Local energies for two electrons on a graph of seven sites and nine bonds

The bonds ⟨ij⟩ are 1–2, 1–3, 2–4, 2–5, 3–6, 3–7, 4–5, 4–6, 5–7. An up and a down electron hop with amplitude −t, and have energy U on the same site and V on bonded sites. Enclose the lowest eigenvalue E₀ for
  (a) t = 2; U = 12; V = −1
  (b) t = 1; U = 3; V = 0
  (c) t = 1; U = 2; V = −4

Bounds are rounded outwards (lower ones down, upper ones up). Percentages come from the rounded numbers as printed.

(a) Let ψ depend on the particles' sites, in the order named. No off-diagonal element is positive, so by Perron–Frobenius some ground state is nonnegative and has every symmetry. Up to the site permutations (1 6 7)(2 4 5) and (1 6)(2 4), and exchanging the electrons, the amplitudes (with their weights) are ψ₁ on [1,1] (3), ψ₂ on [1,2] (6), ψ₃ on [1,3] (6), ψ₄ on [1,4] (12), ψ₅ on [1,6] (6), ψ₆ on [2,2] (3), ψ₇ on [2,3] (6), ψ₈ on [2,4] (6), ψ₉ on [3,3] (1). The weight w counts the configurations that share an amplitude. H is symmetric for the squared norm Σ wψ², and ⟨H⟩ = Σ wψ(Hψ)/Σ wψ². On the amplitudes, H acts as
  (Hψ)₁ = 12ψ₁ − 4ψ₂ − 4ψ₃
  (Hψ)₂ = −2ψ₁ − ψ₂ − 4ψ₄ − 2ψ₆ − 2ψ₇
  (Hψ)₃ = −2ψ₁ − ψ₃ − 4ψ₅ − 2ψ₇ − 2ψ₉
  (Hψ)₄ = −2ψ₂ − 2ψ₄ − 2ψ₅ − 2ψ₇ − 2ψ₈
  (Hψ)₅ = −4ψ₃ − 4ψ₄
  (Hψ)₆ = −4ψ₂ + 12ψ₆ − 8ψ₈
  (Hψ)₇ = −2ψ₂ − 2ψ₃ − 4ψ₄ − 4ψ₇
  (Hψ)₈ = −4ψ₄ − 4ψ₆ − 5ψ₈
  (Hψ)₉ = −12ψ₃ + 12ψ₉
The row sums are 4, −11, −11, −10, −8, 0, −12, −13, 0, so E₀ ≥ −13 (Gershgorin).

For any positive ψ, the lowest level is a weighted average of the entry-by-entry ratios Hψ/ψ, as the overlap of ψ with that nonnegative ground state shows. So the least ratio is a lower bound (Barta), while ⟨H⟩ is an upper bound. ψ = (2, 4, 4, 4, 3, 3, 5, 5, 3) gives Hψ = (−8, −40, −36, −42, −32, −20, −52, −53, −12), with ratios of about −4, −10, −9, −10.5, −10.67, −6.67, −10.4, −10.6, −4. The least gives E₀ ≥ −32/3 ≥ −10.6667, and ⟨H⟩ = (−48 − 960 − 864 − 2016 − 576 − 180 − 1560 − 1590 − 36)/(12 + 96 + 96 + 192 + 54 + 27 + 150 + 150 + 9) = −1305/131 ≤ −9.9618.

ψ = (5, 15, 12, 16, 11, 10, 19, 20, 7) gives Hψ = (−48, −147, −118, −162, −112, −100, −194, −204, −60), with ratios of about −9.6, −9.8, −9.83, −10.125, −10.18, −10, −10.21, −10.2, −8.57. The least gives E₀ ≥ −194/19 ≥ −10.2106, and ⟨H⟩ = (−720 − 13230 − 8496 − 31104 − 7392 − 3000 − 22116 − 24480 − 420)/(75 + 1350 + 864 + 3072 + 726 + 300 + 2166 + 2400 + 49) ≤ −10.0852.

Hence −10.2106 ≤ E₀ ≤ −10.0852, a gap of 1.4% of the trial energy's depth below the best unsymmetrized configuration (at −1). Numerically (uncertified) E₀ ≈ −10.0892, so the lower bound has 97% of the slack.

(b) Now
  (Hψ)₁ = 3ψ₁ − 2ψ₂ − 2ψ₃
  (Hψ)₂ = −ψ₁ − 2ψ₄ − ψ₆ − ψ₇
  (Hψ)₃ = −ψ₁ − 2ψ₅ − ψ₇ − ψ₉
  (Hψ)₄ = −ψ₂ − ψ₄ − ψ₅ − ψ₇ − ψ₈
  (Hψ)₅ = −2ψ₃ − 2ψ₄
  (Hψ)₆ = −2ψ₂ + 3ψ₆ − 4ψ₈
  (Hψ)₇ = −ψ₂ − ψ₃ − 2ψ₄ − 2ψ₇
  (Hψ)₈ = −2ψ₄ − 2ψ₆ − 2ψ₈
  (Hψ)₉ = −6ψ₃ + 3ψ₉
The row sums are −1, −5, −5, −5, −4, −3, −6, −6, −3, so E₀ ≥ −6.

ψ = (2, 4, 3, 4, 3, 4, 5, 5, 3) gives Hψ = (−8, −19, −16, −21, −14, −16, −25, −26, −9), with ratios of about −4, −4.75, −5.33, −5.25, −4.67, −4, −5, −5.2, −3. The least gives E₀ ≥ −16/3 ≥ −5.3334, and ⟨H⟩ = (−48 − 456 − 288 − 1008 − 252 − 192 − 750 − 780 − 27)/(12 + 96 + 54 + 192 + 54 + 48 + 150 + 150 + 9) = −1267/255 ≤ −4.9686.

ψ = (6, 13, 11, 14, 10, 12, 17, 17, 9) gives Hψ = (−30, −63, −52, −71, −50, −58, −86, −86, −39), with ratios of about −5, −4.85, −4.73, −5.07, −5, −4.83, −5.06, −5.06, −4.33. The least gives E₀ ≥ −71/14 ≥ −5.0715, and ⟨H⟩ = (−540 − 4914 − 3432 − 11928 − 3000 − 2088 − 8772 − 8772 − 351)/(108 + 1014 + 726 + 2352 + 600 + 432 + 1734 + 1734 + 81) ≤ −4.9877.

Hence −5.0715 ≤ E₀ ≤ −4.9877, a gap of 1.7% of the trial energy's depth below the best unsymmetrized configuration (at 0). Numerically E₀ ≈ −4.9922, so the lower bound has 95% of the slack.

(c) Now
  (Hψ)₁ = 2ψ₁ − 2ψ₂ − 2ψ₃
  (Hψ)₂ = −ψ₁ − 4ψ₂ − 2ψ₄ − ψ₆ − ψ₇
  (Hψ)₃ = −ψ₁ − 4ψ₃ − 2ψ₅ − ψ₇ − ψ₉
  (Hψ)₄ = −ψ₂ − ψ₄ − ψ₅ − ψ₇ − ψ₈
  (Hψ)₅ = −2ψ₃ − 2ψ₄
  (Hψ)₆ = −2ψ₂ + 2ψ₆ − 4ψ₈
  (Hψ)₇ = −ψ₂ − ψ₃ − 2ψ₄ − 2ψ₇
  (Hψ)₈ = −2ψ₄ − 2ψ₆ − 6ψ₈
  (Hψ)₉ = −6ψ₃ + 2ψ₉
The row sums are −2, −9, −9, −5, −4, −4, −6, −10, −4, so E₀ ≥ −10.

ψ = (1, 2, 2, 1, 1, 2, 1, 3, 2) gives Hψ = (−6, −14, −14, −8, −6, −12, −8, −24, −8), with ratios −6, −7, −7, −8, −6, −6, −8, −8, −4. The least gives E₀ ≥ −8, and ⟨H⟩ = (−18 − 168 − 168 − 96 − 36 − 72 − 48 − 432 − 16)/(3 + 24 + 24 + 12 + 6 + 12 + 6 + 54 + 4) = −1054/145 ≤ −7.2689.

ψ = (3, 8, 5, 5, 3, 9, 5, 17, 4) gives Hψ = (−20, −59, −38, −38, −20, −66, −33, −130, −22), with ratios of about −6.67, −7.375, −7.6, −7.6, −6.67, −7.33, −6.6, −7.65, −5.5. The least gives E₀ ≥ −130/17 ≥ −7.6471, and ⟨H⟩ = (−180 − 2832 − 1140 − 2280 − 360 − 1782 − 990 − 13260 − 88)/(27 + 384 + 150 + 300 + 54 + 243 + 150 + 1734 + 16) ≤ −7.4924.

Hence −7.6471 ≤ E₀ ≤ −7.4924, a gap of 4.4% of the trial energy's depth below the best unsymmetrized configuration (at −4). Numerically E₀ ≈ −7.5215, so the lower bound has 81% of the slack.